The number of promoted electrons in PH₂Li from density matrices under an energy cap

PH₂Li has the mirror plane yz, with z pointing from P to Li and the PH₂ bisector tilted by ω from −z towards +y. It has P–H = 1.44 Å, P–Li = 2.35 Å, ∠HPH = 92° and ω = 89°. Ĥ is the Coulomb Hamiltonian of 8 electrons (12 more are frozen) in 7 orbitals: 6a′² 2a″² 7a′² 8a′² of Hartree–Fock (RHF) in cc-pVDZ, and the span of their 3 most occupied MP2 natural virtuals. Its rounded integrals define a finite-basis problem, not the continuum one. Energies are in mEh, with totals counted from E(RHF) = −349.344 Eh. The Fock levels are 6a′ −750 (62% on P), 2a″ −446 (55% on H), 7a′ −353 (73% on P), 8a′ −262 (88% on P), 3a″ 350 (57% on P), 9a′ 399 and 10a′ 490. Percentages are uncertified weights of orbitals on sets of like atoms and, below, of vectors in excitations i → a of the RHF determinant (only the largest are listed).

ψ is the lowest of 260 ¹A′ states (in Cs), and A is the number of promoted electrons, the total occupation of the orbitals that RHF leaves empty. Operators are projected on these states. Enclose ⟨A⟩ in ψ by semidefinite programs over the 365 elements of the one- and two-electron density matrices, given the electron number N, the spin S and an upper bound U on the energy. Bounds are rounded outwards. Widths are taken from the printed bounds; other table entries, intermediate steps and diagnostics use unrounded values.

The one-electron matrix of A has the rounded eigenvalues 0 (×4), 1 (×3). Filling the unrounded ones from either end with 4 pairs gives A₋ = 0 ≤ A ≤ A₊ = 6. Every state has ⟨O†O⟩ ≥ 0 for O ~ aa (D), a†a† (Q) and a†a (G), and ⟨O†O + OO†⟩ ≥ 0 for aaa (T1) and a†aa (T2). For O ~ a†a that keep its spin and spatial symmetry, the eigenstate ψ also obeys 11 Brillouin equations ⟨[Ĥ, O]⟩ = 0 (B) and, being the lowest, stability, ⟨[O†, [Ĥ, O]]⟩ ≥ 0 (St). So ⟨A⟩ lies between the extremes of A over all density matrices that pass these tests and have ⟨Ĥ⟩ ≤ U; no gap is needed. With U = −44.07, from full CI, verified dual solutions give these intervals, whose widths are in units of 0.0787, the distance from RHF's 0 to the uncertified true 0.0787:
conditions | largest block | seconds | energy ≥ | ⟨A⟩ | width
D and occupations ≤ 2 | 18 | 0.22 | −1975 | [A₋, 4.23] | 54
DQ | 18 | 0.33 | −165 | [0.00, 1.14] | 14
DQG | 29 | 0.71 | −51.2 | [0.03, 0.18] | 1.9
DQG + B | 29 | 0.71 | −51.2 | [0.03, 0.18] | 1.9
DQG + T1 + T2 | 185 | 19 | −44.19 | [0.071, 0.089] | 0.23
DQG + T1 + T2 + B | 185 | 19 | −44.19 | [0.071, 0.088] | 0.22

B removes under 3% of the DQG width. It cannot raise the energy bound, since the relaxed set is closed under orbital rotations. T1 and T2 take the distance from that bound to U from 7.13 to 0.12, for which a square-root law predicts a width of 0.15×√(0.12/7.13) ≈ 0.019; it is 0.018. Keeping occupations between 0 and 2, DQG + B gives [0.03, 0.20] without D, [0.02, 0.31] without Q and [0.00, 1.14] without G.

On states of this N and S, with the squares O†O sorted by O's spin, the DQG certificates read, with rounded multipliers, A − 0.03 ⪰ 0.00307(U − Ĥ) + squares, whose mean in ψ includes 40% from singlet G, 24% from triplet G and 16% from singlet Q; and 0.18 − A ⪰ 0.00715(U − Ĥ) + squares, whose mean in ψ includes 51% from singlet G, 24% from singlet Q and 13% from triplet G. DQG's extreme one-electron density matrices (uncertified) differ most in:
element | of A | at the minimum | in ψ | at the maximum
3a″ | 1 | 0.013 | 0.031 | 0.073
9a′ | 1 | 0.012 | 0.028 | 0.063
8a′ | 0 | 1.989 | 1.973 | 1.939
7a′ | 0 | 1.988 | 1.972 | 1.939
The minimum has |⟨[Ĥ, O]⟩| = 7.7 for the rotation of 2a″ into 3a″, and a violated doublet T2 condition, led by a†(8a′) a(2a″) a(9a′). The maximum has |⟨[Ĥ, O]⟩| = 14 for the rotation of 2a″ into 3a″, and a violated doublet T2 condition, led by a†(8a′) a(2a″) a(9a′).

Looser caps give these intervals, beside the extremes over genuine states under the same cap:
cap U | all ¹A′ states (uncertified) | DQG | DQG + B | DQG + B + St
none | – | [A₋, A₊] | [A₋, 5.90] | [A₋, 4.06]
0 (RHF) | [0.00, 0.33] | [A₋, 0.40] | [A₋, 0.40] | [A₋, 0.40]
−42.8 (CISD) | [0.054, 0.109] | [0.03, 0.19] | [0.03, 0.19] | [0.03, 0.19]
−44.07 (full CI) | [0.0774, 0.0801] | [0.03, 0.18] | [0.03, 0.18] | [0.03, 0.18]

With no cap, B and St leave 68% of DQG's interval, and B alone 98%. Every other configuration has A ≥ 1, so the RHF determinant has a weight of at least 0.912 in ψ.